A moment bootstrap for the t–J model on the honeycomb lattice at n = 3/4

Spin-½ electrons move on an infinite two-dimensional lattice with sites A and B in each cell, and the operators c are projected so that no site is doubly occupied. Each cell's bonds, with the far end's cell offset in brackets, are A–B, B–A(1,0), B–A(0,1). Each site has three bonds.

  H = Σ_bonds [−t T_ij + J(S_i·S_j − (1/4) n_i n_j)],

with T_ij = Σ_σ (c†_iσ c_jσ + h.c.), n_i = n_i↑ + n_i↓ and S_i the spin at i. Here t = 1 and J = 0.4. There are n = 3/4 electrons per site, or 3/2 per cell, and e is the ground-state energy per site. Which families of operators raise the lower bound on e most?

Bounds on e are rounded outwards (lower ones down, upper ones up), and a tiny safety margin can shift even round values. Gaps and percentages come from the rounded bounds.

For any operators O_a, the matrix ⟨O_a† O_b⟩ is positive semidefinite. The expectation values (moments) of a ground state averaged over the symmetries of H obey this. So the least energy of all symmetric moments that do, and that have the given density, is a lower bound, which a sum of squares certifies. Sites are named by position, so B10 is site B of cell (1,0). The equation of motion
  [c↑(A11), H] = −[c↑(B01) + c↑(B10) + c↑(B11)] − 0.1 [n(B01) + n(B10) + n(B11)] c↑(A11) + 0.2([S(B01) + S(B10) + S(B11)]·σ c(A11))↑ + 0.5 n(A11) [c↑(B01) + c↑(B10) + c↑(B11)] − (S(A11)·σ [c(B01) + c(B10) + c(B11)])↑
suggests which O to try, with σ the Pauli matrices.

Positive density matrices on single bonds, kept throughout, give e ≥ −1.0501. At that optimum the amplitudes g = ⟨c†_i↑ c_j↑⟩ around a site have Σg² = 3 × 0.125² ≈ 0.047, within Pauli's limit ⟨n↑⟩(1 − ⟨n↑⟩) = 0.375 × 0.625 ≈ 0.234. Operators are taken from windows: those of radius 0 to 5, counted in bonds, around the sites A00 B00 hold 2, 6, 14, 24, 38 and 54 sites. Taking as O every c_i and c†_i in the largest window gains nothing at this precision. That optimum has Σg² = 3 × 0.125² ≈ 0.047. The site is empty, spin up or spin down with probabilities 0.250, 0.375 and 0.375, and Cauchy–Schwarz limits Σg² to 0.250 × 0.375 ≈ 0.094.

Upper bounds come from trial states. Uncorrelated sites, filled at random, have energy −27/320. A Fermi sea with one fixed spin direction on each site in a tripled cell (a net spin of 0.21 per site, densities that differ by up to 0.40 on equivalent sites) gives e ≤ −0.5496. Separate strips holding 11/12 of the bonds, in matrix-product states of bond dimension 120, give e ≤ −0.6898. A gap is the distance from a lower bound to −0.6898, relative to the energy −27/320 + 0.6898 ≈ 0.6054 gained over the uncorrelated sites.

Each round now tries every remaining family and keeps the best. One-site operators fill the window of radius 4, and the others that of radius 3, which has 27 bonds. Here a pair i, j is a bond; a triple i, j, k is any three connected sites; l is two bonds from i; ñ_i = n_i − 2/3. Adjoints and all spin components are included. The 5-site ρ is the density matrix of the sites A01 B01 A10 B10 A11. Each entry is the rise of the rounded lower bound, in percent of the distance 0.3603 from −1.0501 to the upper bound, and 0 stands for anything under 0.05.
family | new moments at first | round 1 | round 2 | round 3
{n_i, S_i, c†_i c_j} | 172 | 33.1 | 0.6 | 0.1
c_i c_j | 40 | 0 | 2.6 | 0
ñ_i c_j | 126 | 4.4 | 3.1 | 0.9
S_i c_j | 187 | 62.3 | kept | kept
S_i S_j | 59 | 11.5 | 0 | 0
ñ_i ñ_j | 21 | 0 | 0 | 0
ñ_i ñ_j c_k | 566 | 0 | 1.1 | 0.3
c†_i c_l | 224 | 0 | 0 | 0
ñ_i c_l | 305 | 0 | 0.2 | 0.2
S_i c_l | 492 | 0 | 3.3 | 1.8
5-site ρ | 242 | 51.3 | 3.5 | kept
Once S_i c_j is in, the gain from S_i c_l grows from 0% to 3.3%. Once S_i c_j is in, the gain from c_i c_j grows from 0% to 2.6%. Most of what 5-site ρ offered in round 1 is also supplied by S_i c_j. Most of what {n_i, S_i, c†_i c_j} offered in round 1 is also supplied by S_i c_j.

In the ladder each row adds to those above it. The last columns are some uncertified means at one optimum. Sums and limits use their unrounded values.
added | moments | largest matrix | seconds for this solve alone | lower bound | gap | T_ij | S_i·S_j | n_i n_j | Σg² | its Cauchy–Schwarz limit
bonds only | 4 | 2 | <0.1 | −1.0501 | 60% | 0.500 | −0.375 | 0.500 | 0.047 | 0.094
c_i | 35 | 54 | <0.1 | −1.0501 | 60% | 0.500 | −0.375 | 0.500 | 0.047 | 0.094
S_i c_j | 222 | 108 | 0.7 | −0.8258 | 22% | 0.417 | −0.208 | 0.500 | 0.033 | 0.094
5-site ρ | 447 | 108 | 0.8 | −0.8132 | 20% | 0.408 | −0.207 | 0.514 | 0.031 | 0.094
S_i c_l | 1245 | 204 | 13 | −0.8068 | 19% | 0.408 | −0.195 | 0.522 | 0.031 | 0.094
A spin with three neighbours has Σ_j S_i·S_j ≥ −1.25. In the row 'c_i', a site holds a spin with probability 0.750, which allows −0.938, yet the sum is −1.125. The later rows respect this to 0.01.

From the bound −0.8068 after round 3, leaving out c_i costs 0.0572; S_i c_j costs 0.0549; 5-site ρ costs 0.0070; S_i c_l costs 0.0064.

The gap 0.1170 of the best bound splits among the terms of H by the difference of their uncertified means:
term | coefficient per site | mean in the bound | in the best trial state | part of the gap
T_ij | −1.5 | 0.4078 | 0.3521 | 0.084
S_i·S_j | 0.6 | −0.1948 | −0.1374 | 0.034
n_i n_j | −0.15 | 0.5218 | 0.5284 | −0.001

Result: −0.8068 ≤ e ≤ −0.6898, a gap of 19%. The best mean-field energy found, −0.5496, is too high by 0.1402 to 0.2572.